Sums of squares for a spin-½ chain with XIZ, YXY and YYX terms

Each site n ∈ ℤ has a spin ½, with Pauli matrices Xₙ, Yₙ, Zₙ, and

H = Σₙ [−XₙZₙ₊₂ + YₙXₙ₊₁Yₙ₊₂ − YₙYₙ₊₁Xₙ₊₂].

Bound the ground-state energy per site, e, by writing H as a constant plus squares.

Bounds are rounded outwards (lower ones down, upper ones up), but values after ≈ are rounded to the nearest. Gaps come from the printed numbers.

Term by term, e ≥ −3. Anticommuting terms do better: (−X₁Z₃ + Y₂X₃Y₄ − Y₃Y₄X₅)² = 3, so e ≥ −√3 ≥ −1.733.

A square A†A has a nonnegative mean, and a Pauli string's lies in [−1, 1]. Write ≃ for equality once summed over translates.
A = 9 + Z₂Z₃ − 5X₂Z₄ − 3Y₁Y₂X₃ + 5Y₃X₄Y₅ − 2Y₃Y₄X₅ has A†A = 145 + 18Z₂Z₃ − 20Z₄Z₅ − 90X₂Z₄ − 6Y₁X₂Y₃ − 54Y₁Y₂X₃ + 90Y₃X₄Y₅ − 36Y₃Y₄X₅ ≃ 145 − 2Z₁Z₂ − 90X₁Z₃ + 84Y₁X₂Y₃ − 90Y₁Y₂X₃.
The summand of H is then ≃ (1/90) A†A − 29/18 + (1/45) Z₁Z₂ + (1/15) Y₁X₂Y₃, so e ≥ −29/18 − 1/45 − 1/15 = −17/10 ≈ −1.7000.

Matrix-product states of bond dimension χ give e ≤ −1.041 (χ = 2), −1.301 (χ = 4), −1.355 (χ = 8), −1.373 (χ = 16) and −1.378 (χ = 32). The best product state found has −0.843, which puts the correlation energy at about 0.535. Gaps to −1.378 below are fractions of that.

A semidefinite program finds the best squares built from all strings, of limited length, in a window of sites, with leftover terms of H bounded by their size:

most factors | most sites spanned | window | strings | e ≥ | gap | time
1 | 1 | 4 | 13 | −3 | 303% | 0.02 s
1 | 1 | 12 | 37 | −3 | 303% | 0.03 s
2 | 2 | 4 | 40 | −1.883 | 94% | 0.03 s
2 | 2 | 10 | 112 | −1.745 | 69% | 0.4 s
2 | 3 | 6 | 100 | −1.622 | 46% | 0.2 s
3 | 3 | 4 | 112 | −1.699 | 60% | 0.2 s
3 | 3 | 6 | 208 | −1.537 | 30% | 3 s
2 | 3 | 10 | 184 | −1.605 | 42% | 3 s

So −1.537 ≤ e ≤ −1.378. The lower bound comes from the row (3, 3, 6), by a separate certificate that is not printed. The row (2, 3, 6) falls from −1.622 to −1.660 when the squares may not use Yₙ anywhere, −1.659 without XₙYₙ₊₁, −1.655 without XₙXₙ₊₂, −1.650 without ZₙZₙ₊₂, −1.648 without YₙZₙ₊₁, −1.648 without YₙXₙ₊₁, −1.644 without YₙYₙ₊₁ and −1.642 without Xₙ. Other strings, which it uses no more than these, were not tested.

uncertified mean | best row's optimum | trial state
XₙZₙ₊₂ | 0.368 | 0.329
YₙXₙ₊₁Yₙ₊₂ | −0.692 | −0.676
YₙYₙ₊₁Xₙ₊₂ | 0.476 | 0.373
ZₙZₙ₊₁ | −0.457 | −0.359